Bosons at fillings 1/2, 1 and 6 of the lowest Landau level, with V₀ = 1, V₂ = 0.2, V₄ = 0.2 and V₆ = 0.2

Spinless bosons on the infinite plane are confined to the lowest Landau level, with ν particles per flux quantum. A pair with relative angular momentum m costs Vₘ, with V₀ = 1, V₂ = 0.2, V₄ = 0.2 and V₆ = 0.2, and all others zero. We bound e, the least energy per particle, in this projected model.

Bounds are rounded outwards: lower ones down, and upper ones (the trial states' energies) up. Gaps and percentages come from the printed numbers.

The guiding centres Rⱼ have a structure factor s = ⟨|Σⱼ exp(ik·Rⱼ)|²⟩/N ≥ 0, averaged over angles and without the mean density's peak. Write x = k² and [f] = ∫s f exp(−x/2) dx. A particle has on average aₘ = 2ν − 2(−1)ᵐ + [Lₘ] ≥ 0 partners of relative angular momentum m, with Laguerre's Lₘ(x). The statistics make aₘ = 0 for odd m. With U = L₀ + 0.2L₂ + 0.2L₄ + 0.2L₆ = 8/5 − (12/5)x + (11/5)x² − (4/5)x³ + (2/15)x⁴ − (1/100)x⁵ + (1/3600)x⁶, e = ½ΣVₘaₘ = 1.6ν − 1.6 + [U]/2. Since s ≥ 0, any W ≤ U has [W] ≤ [U]. A certificate is a W whose moment the constraints bound from below. Interval arithmetic proves each inequality for all x > 0.

ν = 1/2.
W = 0.538L₀ − 0.29L₁ − 0.124L₃ + 0.122L₄ − 0.038L₅ + 0.18L₆ = 0.388 − 0.716x + 2.68x²/2 − 3.584x³/6 + 2.632x⁴/24 − 1.042x⁵/120 + 0.18x⁶/720 ≤ U

x | 0.5 | 1 | 2.1 | 4 | 6.7 | 10 | 14.9
U | 0.858 | 0.724 | 1.062 | 1.031 | 2.464 | 8.711 | 75.31
W | 0.297 | 0.516 | 1.062 | 0.942 | 2.457 | 8.228 | 75.17

So [W] = 2.584 − 0.776ν + 0.538a₀ + 0.122a₄ + 0.18a₆, and e ≥ −0.8 + 1.098 = 0.298.

ν = 1.
W = −0.459L₁ − 0.08L₃ + 0.17L₄ − 0.009L₅ + 0.197L₆ = −0.181 − 1.118x + 3.645x²/2 − 4.45x³/6 + 3.08x⁴/24 − 1.173x⁵/120 + 0.197x⁶/720 ≤ U

x | 0.5 | 1 | 2 | 4 | 7 | 10 | 14.2
U | 0.858 | 0.724 | 1.031 | 1.031 | 2.944 | 8.711 | 45.46
W | −0.369 | −0.099 | 0.698 | 1.005 | 2.934 | 8.667 | 45.24

So [W] = 1.83 + 0.362ν + 0.17a₄ + 0.197a₆, and e ≥ 1.096.

ν = 6.
W = −0.26L₁ − 0.17L₃ − 0.1L₅ + 0.08L₆ = −0.45 + 0.79x − 0.31x²/2 − 0.43x³/6 + 0.7x⁴/24 − 0.38x⁵/120 + 0.08x⁶/720 ≤ U

x | 0.5 | 1 | 2 | 4 | 6.2 | 13.3
U | 0.858 | 0.724 | 1.031 | 1.031 | 1.808 | 24.63
W | −0.101 | 0.139 | 0.309 | 0.322 | 1.808 | 23.82

So [W] = 1.22 + 0.9ν + 0.08a₆, and e ≥ 8 + 3.31 = 11.31.

From above, a condensate with one vortex in each cell of area 2π has e = νΣU(G²) exp(−G²/2), over all reciprocal vectors. The triangular lattice's first shells, of six each, have G² = 4π/√3 times 1, 3 and 4, where U = 3.395, 3352 and 36900. The table sums all shells, unrounded. Laughlin's 1/p state has aₘ = 0 for m < p, so its energy is at most the largest that the constraints then allow.

State | ν = 1/2 | ν = 1 | ν = 6
triangular vortex lattice | 1.32 | 2.63 | 15.78
square vortex lattice | 1.15 | 2.30 | 13.78
Laughlin fluid | 1.07 (1/2) | – | –
domains of Laughlin's 1/2 and a vortex lattice | – | 2.57 (lattice at ν = 5/4) | –

Optimized lower bounds follow, first from the pair constraints up to a given m, and last with one group of them left out.

Constraints | ν = 1/2 | ν = 1 | ν = 6 | Time
m ≤ 6 | 0.29 | 1.09 | 11.34 | 0.02 s
m ≤ 7 | 0.29 | 1.09 | 11.34 | 0.02 s
m ≤ 11 | 0.34 | 1.26 | 11.96 | 0.04 s
m ≤ 15 | 0.35 | 1.29 | 11.99 | 0.06 s
m ≤ 19 | 0.35 | 1.29 | 12.02 | 0.07 s
m ≤ 19 without the statistics' zeros | 0 | 0 | 7.99 | –
m ≤ 19 without aₘ ≥ 0 | 0.009 | 1.07 | 11.77 | –

With gaps relative to the best trial energy:
At ν = 1/2, 0.35 ≤ e ≤ 1.07 (67%).
At ν = 1, 1.29 ≤ e ≤ 2.30 (44%).
At ν = 6, 12.02 ≤ e ≤ 13.78 (13%).

The first amplitudes at the relaxations' optima are uncertified, and 0 means under 0.0005.

m | 0 | 2 | 4 | 6
ν = 1/2: aₘ with pair constraints | 0 | 3.52 | 0 | 0
ν = 1: aₘ with pair constraints | 0.77 | 6.82 | 2.27 | 0
in the best trial state | 2.36 | 5.65 | 2.26 | 3.24
ν = 6: aₘ with pair constraints | 12.86 | 32.34 | 23.63 | 0
in the best trial state | 14.16 | 33.92 | 13.54 | 19.45